Gap of a valence-bond solid of spins 3/2 and 1

An infinite chain repeats the sites A, B, C, D, of spins 3/2, 1, 1, 3/2. H = Σhᵢ has P(5/2) on AB, P(2) on BC, P(5/2) on CD and P(2) + P(3) on DA, where P(J) projects two neighbours on total spin J. Bound the bulk gap Δ.

All bounds are rounded outwards (lower ones down, upper ones up). The percentage width comes from the printed bounds, as does the percentage after “at least”, which is rounded down.

The ground state Ω has n = 1, 1, 1, 2 spin-½ singlets on AB, BC, CD, DA, which caps J at 3/2, 1, 3/2, 1, and is unique by the AKLT argument. With x = Sᵢ·Sᵢ₊₁:
AB, CD: J = 1/2, 3/2, 5/2 has x = −5/2, −1, 3/2, so h = (2x + 5)(x + 1)/20
BC: J = 0, 1, 2 has x = −2, −1, 1, so h = (x + 2)(x + 1)/6
DA: J = 0, 1, 2, 3 has x = −15/4, −11/4, −3/4, 9/4, so h = −(4x + 15)(4x + 11)(x − 3)/360

Upper bounds. The single mode ΣuᵢSᵢᶻΩ is orthogonal to Ω. Sᵢᶻ raises a bond's total spin J by at most 1, so the bond costs K|uᵢ − uᵢ₊₁|², with K the product of the top J's probability, the mean squared matrix element and the first penalty. Correlations are ⟨SᵢᶻSⱼᶻ⟩ = (Sᵢ+1)(Sⱼ+1)/3 times −n/(n+2) for each bond between.
bond | J: probability | squared element | K | −n/(n+2)
AB | 1/2: 4/9, 3/2: 5/9 | 3/2 → 5/2: 3/10 | 1/6 | −1/3
BC | 0: 1/3, 1: 2/3 | 1 → 2: 5/18 | 5/27 | −1/3
CD | 1/2: 4/9, 3/2: 5/9 | 3/2 → 5/2: 3/10 | 1/6 | −1/3
DA | 0: 3/8, 1: 5/8 | 1 → 2: 2/3 | 5/12 | −1/2
For uᵢ = (−1)ⁱ a cell has energy 101/27 and squared norm 1901/159, so Δ ≤ 0.313. Optimizing a plane wave that alters Ω's matrix-product tensors on 1, 2, 3, 4 sites (11, 36, 108, 374 parameters, 0.4 s) gives Δ ≤ 0.307, 0.2828, 0.28184, 0.28175 at a phase per cell of 0. On 3 sites, waves with Sᶻ = 0, 1, 2 give 0.28184, 0.28184, 0.688.

On three sites the penalized spins of the two bonds overlap by 6j symbols. The lowest sectors of h₁ + h₂ with several states in which both bonds can be penalized:
sites | total spin | bond spins | overlaps | least nonzero level
ABC | 3/2 | 5/2 × 2 | [[√5/10]] | 20E² − 40E + 19 = 0, E = (10 − √5)/10
ABC | 5/2 | 5/2 × 2 | [[√30/10]] | 10E² − 20E + 7 = 0, E = (10 − √30)/10
CDA | 1 | 5/2 × 2 | [[√5/10]] | 20E² − 40E + 19 = 0, E = (10 − √5)/10
CDA | 2 | 5/2 × 2,3 | [[√35/10,√2/10]] | (E − 1)(100E² − 200E + 63) = 0, E = (10 − √37)/10
CDA | 3 | 5/2 × 2,3 | [[2√5/5,√5/5]] | 1
BCD has the same least levels as ABC.
DAB has the same least levels as CDA.
Over all sectors, listed or not, the nonzero levels are at least 0.4522 on ABC and BCD; 0.3917 on CDA and DAB. As H² ≥ Σ(hᵢ + hᵢ₊₁)² − Σhᵢ², and h² is at most its largest weight times h, H² ≥ γH holds with γ, set by DA, equal to 0.3917 + 0.3917 − 1, which is not positive.

Lower bounds. Let εₘ be the least nonzero level of m consecutive terms with open ends. Terms more than 1 apart commute, so their products are ≥ 0, and ‖h‖ ≤ 1. Squaring the block and adding its translates, as Knabe did, then gives Δ ≥ (mεₘ − 1)/(m − 1). Gosset and Mozgunov's weights j(m + 1 − j) on the terms give (28/27)(ε₆ − 3/28) at m = 6. More flexibly, a semidefinite program makes Σᵢⱼhᵢhⱼ/(m − |i − j|) − γΣhᵢ/m + Y⊗1 − 1⊗Y ≥ 0 on the block, where Y acts on the excited states of m − 1 terms, within each total spin. Over all translates Y cancels and only distant products are missing, so H² ≥ γH and Δ ≥ γ.
m | largest matrix | εₘ ≥ | its total spin and sites | Knabe | Gosset–Mozgunov | unknowns in Y | γ | seconds
2 | 3 | 0.3917 | 2, CDA | none | none | 5 | fails (≈ −0.16) | 0.03
3 | 8 | 0.3392 | 2, CDAB | 0.0088 | 0.0544 | 42 | 0.215 | 0.1
4 | 24 | 0.3246 | 2, BCDAB | 0.0994 | 0.148 | 344 | 0.2784 | 0.4
5 | 81 | 0.3207 | 5/2, ABCDAB | 0.150 | 0.194 | 3084 | 0.28108 | 9
6 | 220 | 0.3128 | 2, CDABCDA | 0.175 | 0.213 | – | not run | 0.4

What mattered at m = 4. Each version of that inequality is limited by a worst block state (uncertified), whose products at distance 0, 1, … add up to about the best γ, in units of its energy. With Y = 0 it has 15, 35, 35, 15% of its energy on successive terms (averaged over degenerate states), whereas Y forces equal shares, on average over where the block starts.
version | % of its energy in the leading parts of h | products by distance | γ
Y = 0 | DA(2): 41, AB(5/2): 24, CD(5/2): 24, BC(2): 10, the rest: 1 | 1.000, −0.948, 0.084, 0.001 | 0.136
no products beyond distance 1 | DA(2): 30, AB(5/2): 25, CD(5/2): 25, BC(2): 19, the rest: 1 | 1.0000, −0.9115 | 0.0884
full | DA(2): 31, AB(5/2): 25, CD(5/2): 25, BC(2): 19, the rest: <1 | 1.000, −0.802, 0.079, 0.002 | 0.2784

So 0.28108 ≤ Δ ≤ 0.28175, a width of 0.24% of the upper bound. The bound from the best explicit u above is too high by at least 11%.